Frustrating spins 1/2 on a polyhedron of 10 triangles and 2 pentagons

All 10 sites have spin s = 1/2. H = Σ J Sᵢ·Sⱼ over 20 bonds:
J = 2 on 1–9, 1–10, 2–3, 2–4, 3–5, 4–5, 5–6, 5–7, 6–8, 7–8, 8–9, 8–10
J = −1 on 1–2, 3–6, 4–7, 6–9, 7–10
J = x on 3–4, 6–7, 9–10
As x rises from 0, bound the first point x* at which the ground state's total spin changes.

Bounds are rounded outwards (lower ones down, upper ones up), and the intercepts and slopes of the states' lines are rounded up. Percentages come from the printed bounds.

Write H = A + xB. For x ≤ 0, Lieb–Mattis applies to the sublattices {1,2,5,8} and {3,4,6,7,9,10}, of spins 4×1/2 = 2 and 6×1/2 = 3, so S = 1. Let E be the lowest energy with S = 1, and F that of the other 5 sectors. Certified diagonalization (<0.1 s) gives, at x = 0:
S | multiplets | energy ≥ | slope ⟨B⟩ ≤
0 | 42 | −8.857 | 0.746
1 | 90 | −10.532 | 0.750
2 | 75 | −8.333 | 0.750
3 | 35 | −5.635 | 0.750
4 | 9 | −0.937 | 0.751
The one sector left out has energy ≥ 4.749.

Split B into solvable pieces:
  S₃·S₄ ≥ −(1/2)×(1/2 + 1) = −0.75; likewise S₉·S₁₀
  S₆·S₇ ≥ −(1/2)×(1/2 + 1) = −0.75
So B ≥ −2×0.75 − 0.75 = −2.25. By Weyl, F ≥ −8.857 − 2.25x while E's state at x = 0 gives E ≤ −10.531 + 0.75x, so x* ≥ 1.674/3 ≥ 0.558.

E and F are concave, so they lie above their chords and below their states' lines ⟨A⟩ + x⟨B⟩. The spin holds while one of E's lines is under F's chords, and has changed once one of F's lines is under E's chords. A coarse scan first finds the spin changed at x = 3, so start there.
x = 3: E ≥ −8.45 with line −4.754 − 1.231x, and F ≥ −9.165 (S = 0) with line −8.412 − 0.25x.
  −10.531 + 0.75x minus F's chord is −1.674 at 0 and 0.884 at 3, so x* ≥ 3×1.674/2.558 ≥ 1.96.
  −8.412 − 0.25x minus E's chord is 2.12 at 0 and −0.712 at 3, so x* ≤ 3×2.12/2.832 ≤ 2.25.
x = 2.1: E ≥ −8.957 with line −10.53 + 0.75x, and F ≥ −8.94 (S = 0) with line −8.413 − 0.25x.
  [0, 2.1] is safe: at worst, at 2.1, −8.956 < −8.940.
  −10.531 + 0.75x minus F's chord is −0.016 at 2.1 and 0.884 at 3, so x* ≥ 2.1 + 0.9×0.016/0.9 ≥ 2.1160.
  −8.413 − 0.25x minus E's chord is 0.019 at 2.1 and −0.713 at 3, so x* ≤ 2.1 + 0.9×0.019/0.732 ≤ 2.1234.
x = 2.125: E ≥ −8.9378 with line −10.5304 + 0.7496x, and F ≥ −8.9457 (S = 0) with line −8.4139 − 0.2502x.
  −10.5304 + 0.7496x minus F's chord is −0.01624 at 2.1 and 0.0082 at 2.125, so x* ≥ 2.1 + 0.025×0.01624/0.02444 ≥ 2.1166.
  −8.4139 − 0.2502x minus E's chord is 0.01768 at 2.1 and −0.007775 at 2.125, so x* ≤ 2.1 + 0.025×0.01768/0.025455 ≤ 2.1174.

So 2.1166 ≤ x* ≤ 2.1174. The width is 0.038% of the lower end, and Weyl's bound reached 26% of that end. Classical spins start to cant near 2.00. Further diagonalization finds a ground state with S = 0 at x = 2.13, 3, 5 and 10.